Density-matrix bounds for cyanosilylene (HSiCN) as C–Si–H bends, (8e, 7o)

The model geometry is planar Cs, with these bond lengths in Å: Si–C 1.88; C–N 1.16; Si–H 1.45. Angles: Si–C–N 180°, H–Si–C 96°. From there the angle C–Si–H is set to θ = 75°, 90°, 105°, 120°, 135°, 150° and 165°, the two arms turning rigidly in the molecular plane. At each point H is the Coulomb Hamiltonian of 8 electrons in the 7 natural orbitals of a ¹A′ CASSCF/cc-pVDZ solution, with 10 inner orbitals (9 a′, 1 a″) kept full. This finite model is defined by its integrals in double precision, and its lower bounds say nothing about the continuum.

Orbitals at 90° (Cs labels; main atomic weights):
1 (a′): on N; N 2s 49%, N 2p 33%
2 (a′): in-plane π(C–N); N 2p 49%, C 2p 44%
3 (a″): π(C–N); N 2p 49%, C 2p 49%
4 (a′): on Si; Si 3s 55%, Si 3p 37%
5 (a″): mixed π; Si 3p 69%, N 2p 16%
6 (a′): in-plane π*(C–N); C 2p 52%, N 2p 45%
7 (a″): π*(Si–C, C–N); C 2p 44%, N 2p 35%

E(θ) is H's lowest singlet eigenvalue, in millihartree (mEh) from −381.771 hartree. The correlation energy will mean its depth below the restricted Hartree–Fock solution of H that is reached from Φ, the closed-shell determinant of these orbitals with most weight in that state. How do the lower bounds hold up along this path, and do MP2 or coupled cluster fall below them?

Energy bounds are rounded outwards (lower ones down, upper ones up), and MP2, CCSD and CCSD(T) energies towards E. The bounds' gaps, and the percentages that follow, come from the printed numbers.

⟨H⟩ is linear in the one- and two-electron density matrices (the moments), so its minimum under conditions that every state obeys is a lower bound, here certified in interval arithmetic. The minimizing moments are called the optimum. With annihilators a, occupations n = a†a and their total N, ⟨B†B⟩ ≥ 0 for any linear combination B of monomials aa (D), a†a† (Q) or a†a (G). For aaa (T1) or a†aa (T2), the three-electron terms cancel in ⟨B†B + BB†⟩ ≥ 0. The moments are spin-invariant, and obey the sum rules ⟨X(N − 8)⟩ = ⟨XS_z⟩ = 0 for X = 1 or a†a.

Full CI gives the trial state Ψ (¹A′), which is numerically exact, so the gaps below are the lower bounds' own slack.
θ | natural occupations | weight of Φ | correlation energy | E ≤
75° | 1.99 1.94 1.93 1.92 0.09 0.06 0.06 | 0.90 | 107 | −96.500
90° | 1.99 1.94 1.93 1.91 0.09 0.07 0.06 | 0.89 | 109 | −109.475
105° | 1.99 1.94 1.93 1.90 0.10 0.07 0.06 | 0.89 | 111 | −106.451
120° | 1.99 1.94 1.93 1.89 0.12 0.07 0.07 | 0.88 | 112 | −90.799
135° | 1.99 1.94 1.93 1.86 0.14 0.07 0.07 | 0.87 | 114 | −64.754
150° | 1.99 1.94 1.93 1.80 0.21 0.07 0.07 | 0.84 | 117 | −30.336
165° | 1.99 1.94 1.93 1.52 0.49 0.07 0.06 | 0.71 | 122 | 8.428

Lower bounds, with each gap as a share of the correlation energy:
θ | DQ | DQG | DQG+T1 | DQG+T1+T2
75° | −482 (360%) | −102.29 (5.4%) | −99.44 (2.7%) | −97.335 (0.78%)
90° | −505 (363%) | −115.28 (5.3%) | −112.47 (2.7%) | −110.336 (0.79%)
105° | −516 (369%) | −112.45 (5.4%) | −109.54 (2.8%) | −107.332 (0.79%)
120° | −517 (381%) | −97.20 (5.7%) | −94.04 (2.9%) | −91.698 (0.80%)
135° | −513 (393%) | −71.84 (6.2%) | −68.23 (3.0%) | −65.675 (0.81%)
150° | −506 (407%) | −38.54 (7.0%) | −34.25 (3.3%) | −31.298 (0.82%)
165° | −504 (420%) | −2.15 (8.7%) | 3.45 (4.1%) | 7.317 (0.91%)
mean seconds | 0.2 | 0.3 | 0.6 | 3.4

Next is the DQG optimum, uncertified. An eigenvalue is the least value of a condition's mean square over B with coefficients of norm 1 (– if above −10⁻⁵).
θ | DQG gap | largest difference from Ψ's occupations | T1 eigenvalue | T2 eigenvalue | gap closed by T1
75° | 5.79 | 0.018 | −0.010 | −0.017 | 49%
90° | 5.805 | 0.017 | −0.010 | −0.017 | 48%
105° | 5.999 | 0.017 | −0.011 | −0.018 | 49%
120° | 6.401 | 0.018 | −0.012 | −0.019 | 49%
135° | 7.086 | 0.019 | −0.013 | −0.021 | 51%
150° | 8.204 | 0.021 | −0.016 | −0.023 | 52%
165° | 10.578 | 0.041 | −0.022 | −0.031 | 53%

At 90°, Ψ has the leading weights |2222000⟩ 0.894, |2220200⟩ 0.024, |2112011⟩ 0.015 (digits are occupations of that point's natural orbitals, in order). The DQG optimum violates T2, for example on orbitals 2 [in-plane π(C–N)], 4 [on Si], 6 [in-plane π*(C–N)] and 7 [π*(Si–C, C–N)]. Take B₁ = a†₇↑a₆↑a₄↑ and B₂ = a†₇↑a₆↑a₂↑ (braces are anticommutators).
rounded mean of | Ψ | DQG
{B₁†, B₁} = n₄↑n₆↑(1−n₇↑) + (1−n₄↑)(1−n₆↑)n₇↑ = n₇↑ + n₄↑n₆↑ − n₄↑n₇↑ − n₆↑n₇↑ | 0.0345 | 0.0238
{B₂†, B₂} = n₂↑n₆↑(1−n₇↑) + (1−n₂↑)(1−n₆↑)n₇↑ | 0.0064 | −0.0002
{B₁†, B₂} = [n₆↑(1−n₇↑) − (1−n₆↑)n₇↑]a†₄↑a₂↑ = (n₆↑ − n₇↑)a†₄↑a₂↑ | 0.0088 | 0.0090
The last column's −0.0002 for B₂ is already impossible, and the cross term makes it worse. For B = B₁ − 2B₂, ⟨B†B + BB†⟩ = 0.0238 − 4×0.0002 − 4×0.0090 = −0.0130, against 0.0249 in Ψ. Alone, this 2×2 block gives E ≥ −115.17, closing 1.9% of the gap.

That optimum also violates T1, for example on orbitals 3 [π(C–N)], 5 [mixed π] and 7 [π*(Si–C, C–N)]. For B = a₇↑a₅↑a₃↑, {B†, B} = n₃↑n₅↑n₇↑ + (1−n₃↑)(1−n₅↑)(1−n₇↑) = 1 − n₃↑ − n₅↑ − n₇↑ + n₃↑n₅↑ + n₃↑n₇↑ + n₅↑n₇↑ has the mean 0.0012 in Ψ, but −0.0020 in that optimum. Alone, this inequality gives E ≥ −115.26, closing 0.3% of the gap.

At 165°, where the DQG gap is largest in mEh, Ψ has the leading weights |2222000⟩ 0.706, |2220200⟩ 0.223, |2112011⟩ 0.016. The DQG optimum violates T1, for example on orbitals 2 [in-plane π(C–N)], 4 [on Si] and 6 [in-plane π*(C–N)]. For B = a₆↑a₄↑a₂↑, {B†, B} = n₂↑n₄↑n₆↑ + (1−n₂↑)(1−n₄↑)(1−n₆↑) = 1 − n₂↑ − n₄↑ − n₆↑ + n₂↑n₄↑ + n₂↑n₆↑ + n₄↑n₆↑ has the mean 0.003 in Ψ, but −0.010 in that optimum. Alone, this inequality gives E ≥ −1.85, closing 2.8% of the gap.

That optimum also violates T2, for example on orbitals 2 [in-plane π(C–N)], 5 [Si 3pπ] and 6 [in-plane π*(C–N)]. For B = a†₅↓a₆↑a₂↑, {B†, B} = n₂↑(1−n₅↓)n₆↑ + (1−n₂↑)n₅↓(1−n₆↑) = n₅↓ − n₂↑n₅↓ + n₂↑n₆↑ − n₅↓n₆↑ has the mean 0.005 in Ψ, but −0.009 in that optimum. Alone, this inequality gives E ≥ −1.94, closing 2.0% of the gap.

MP2, CCSD (iterated from the CISD amplitudes) and CCSD(T) are floating-point values for the same H, on the restricted Hartree–Fock solution that Φ relaxes to.
θ | HOMO–LUMO gap (hartree) | MP2 | CCSD | CCSD(T)
75° | 0.51 | −71.7 | −95.16 | −95.53
90° | 0.50 | −84.2 | −108.10 | −108.47
105° | 0.48 | −80.3 | −105.03 | −105.42
120° | 0.45 | −63.4 | −89.30 | −89.74
135° | 0.41 | −35.5 | −63.14 | −63.67
150° | 0.36 | 1.9 | −28.45 | −29.21
165° | 0.28 | 48.6 | 11.6 | 9.57
All the values shown lie above the upper bounds, and so above E.

One point's lower bound and another's upper bound enclose E(165°) − E(90°), which the trial energies put at 117.903.
conditions | at least | at most | width over that
DQG | −2.15 − (−109.475) = 107.325 | 8.428 − (−115.28) = 123.708 | 14%
DQG+T1 | 3.45 − (−109.475) = 112.925 | 8.428 − (−112.47) = 120.898 | 6.8%
DQG+T1+T2 | 7.317 − (−109.475) = 116.792 | 8.428 − (−110.336) = 118.764 | 1.7%
DQG+T1+T2 proves that 90° is the lowest of these points in this orbital space, whereas DQG+T1 cannot rule out 105°.